Sturmian bounds for H₆⁵⁺ as a piece of the triangular lattice

Nuclei 1–6, each of charge 1, are fixed in the xy plane at (0,1), (1,0), (2,1), (4,1), (5,2) and (6,1), with x in units of 1 and y in units of √3. An electron in ℝ³, at distances r₁, …, r₆ from them, has H = −½Δ − 1/r₁ − … − 1/r₆ in atomic units. We enclose its ground energy E.

Bounds are rounded outwards (lower ones down, upper ones up), and the ratios Mv/v up for E's lower bound and down for its upper one. Gaps and percentages of −E come from the printed bounds.

The point group C₂h makes the sites within {1,6}, {2,5} and {3,4} equivalent. The table gives the distances Rᵢⱼ, the potential of the other charges Zⱼ, and ⟨H⟩ (rounded up) in each nucleus's own 1s orbital. Distances, overlaps and matrices are shown rounded, but used unrounded.
site | to 1 | to 2 | to 3 | to 4 | to 5 | to 6 | Σ Zⱼ/Rᵢⱼ | 1s energy
1 | 0 | 2 | 2 | 4 | 5.29 | 6 | 1.61 | −2.05
2 | 2 | 0 | 2 | 3.46 | 5.29 | 5.29 | 1.67 | −2.11
3 | 2 | 2 | 0 | 2 | 3.46 | 4 | 2.04 | −2.45
Site 3 gives E ≤ −2.45, and merging all 6 units of charge gives E ≥ −18.

In the inner product of −½Δ + k²/2, k/rᵢ = Σₙ Pᵢₙ/n, where Pᵢₙ projects on the n² Sturmians of shell n about site i (hydrogen orbitals, all with exponent k). So H ≥ −k²/2 exactly when K = Σ ZᵢPᵢₙ/n is at most k (Birman–Schwinger). Past shell N, replacing 1/n by 1/(N+1) raises K and gives a lower bound on E, while replacing it by 0 gives an upper bound. As Σₙ Pᵢₙ = 1, either leaves a finite matrix.

For N = 1, K ≤ 3 + ½Σ ZᵢPᵢ₁, and that sum's nonzero eigenvalues are those of Mᵢⱼ = S(Rᵢⱼ)Zⱼ, with the overlap S(R) = (1+kR)e^(−kR). For a positive v, the top one lies between the least and greatest (Mv)ᵢ/vᵢ (Collatz–Wielandt). At k = 3.55, S(2) = 0.0067 and the rest are under 0.0005. With v = 1 the greatest ratio is 1.021. So K ≤ 3 + 1.021/2 ≤ 3.55, and E ≥ −6.30125.
For the upper bound, K ≥ Σ ZᵢPᵢ₁. At k = 1.5, S(2) = 0.199, S(3.46) = 0.034, S(4) = 0.017, S(5.29) = 0.0032 and S(6) = 0.0012. Here are M, with its columns summed over equivalent sites, and a v:
M | 1,6 | 2,5 | 3,4 | v | Mv/v
1 | 1.001 | 0.202 | 0.216 | 5 | 1.506
2 | 0.202 | 1.003 | 0.233 | 5 | 1.532
3 | 0.216 | 0.233 | 1.199 | 7 | 1.520
So K reaches 1.506 ≥ 1.5, and E ≤ −1.125.

More shells, with k tuned, give these bounds in interval arithmetic. Only functions invariant under C₂h are needed, as the ground state is positive.
N | functions | tail 6/(N+1) | lower | upper | gap/(−E) | time
1 | 3 | 3 | −6.16 | −1.14 | 191% | 60 ms
2 | 12 | 2 | −3.73 | −1.61 | 80% | 40 ms
3 | 30 | 3/2 | −3.02 | −2.00 | 39% | 30 ms
4 | 60 | 6/5 | −2.79 | −2.28 | 19% | 30 ms
6 | 168 | 6/7 | −2.67 | −2.55 | 4.6% | 60 ms
8 | 360 | 2/3 | −2.650 | −2.615 | 1.3% | 0.1 s
12 | 1092 | 6/13 | −2.6418 | −2.6328 | 0.34% | 1.3 s
14 | 1680 | 2/5 | −2.6407 | −2.6347 | 0.23% | 5.5 s
From N = 8 to 14 the gap falls like N^−3.2. The upper bound passes site 3's −2.45 by N = 6. An uncertified Ritz calculation in 294 Gaussians gives −2.6385.

A cut only misprices the weight beyond it. Here, uncertified, are the N = 14 trial state's weights ⟨Pᵢₙ⟩ in percent, the Gaussians' ⟨1/rᵢ⟩ = −∂E/∂Zᵢ, and the same derivative of the N = 2 lower bound.
site | n=1 | 2 | 3 | 4 | 5 | 6 | n>6 | ⟨1/rᵢ⟩ | at N=2
1 | 4.0 | 10.1 | 19.0 | 20.4 | 15.2 | 12.0 | 19.3 | 0.396 | 1.03
2 | 5.5 | 12.4 | 21.3 | 21.5 | 15.5 | 10.7 | 13.1 | 0.436 | 1.04
3 | 32.1 | 25.7 | 19.3 | 13.3 | 6.0 | 1.5 | 2.1 | 0.802 | 1.26
So ⟨−½Δ⟩ ≈ −2.638 + 2×0.396 + 2×0.436 + 2×0.802 ≈ 0.63. Cutting only some sites from 8 shells to 2 drops the lower bound from −2.650 to −2.983 for {1,6} (13% of −E), −2.940 for {2,5} (11%) and −2.764 for {3,4} (4.3%).

Multiplying every length by t, at N = 8, with the nuclear repulsion U ≥ 5.310/t:
t | E | gap/(−E) | E + U at least
0.25 | [−6.9908, −6.9812] | 0.14% | 14.2
0.5 | [−4.413, −4.397] | 0.36% | 6.20
0.75 | [−3.287, −3.263] | 0.74% | 3.79
1 | [−2.650, −2.615] | 1.3% | 2.66
1.25 | [−2.241, −2.190] | 2.3% | 2.00
1.5 | [−1.959, −1.886] | 3.9% | 1.58
2 | [−1.61, −1.47] | 9.5% | 1.04
E rises with t (Lieb–Simon), so each row's lower bound holds out to the next, starting from −18 at t = 0. That keeps E + U above hydrogen's −0.5 for all t ≤ 2.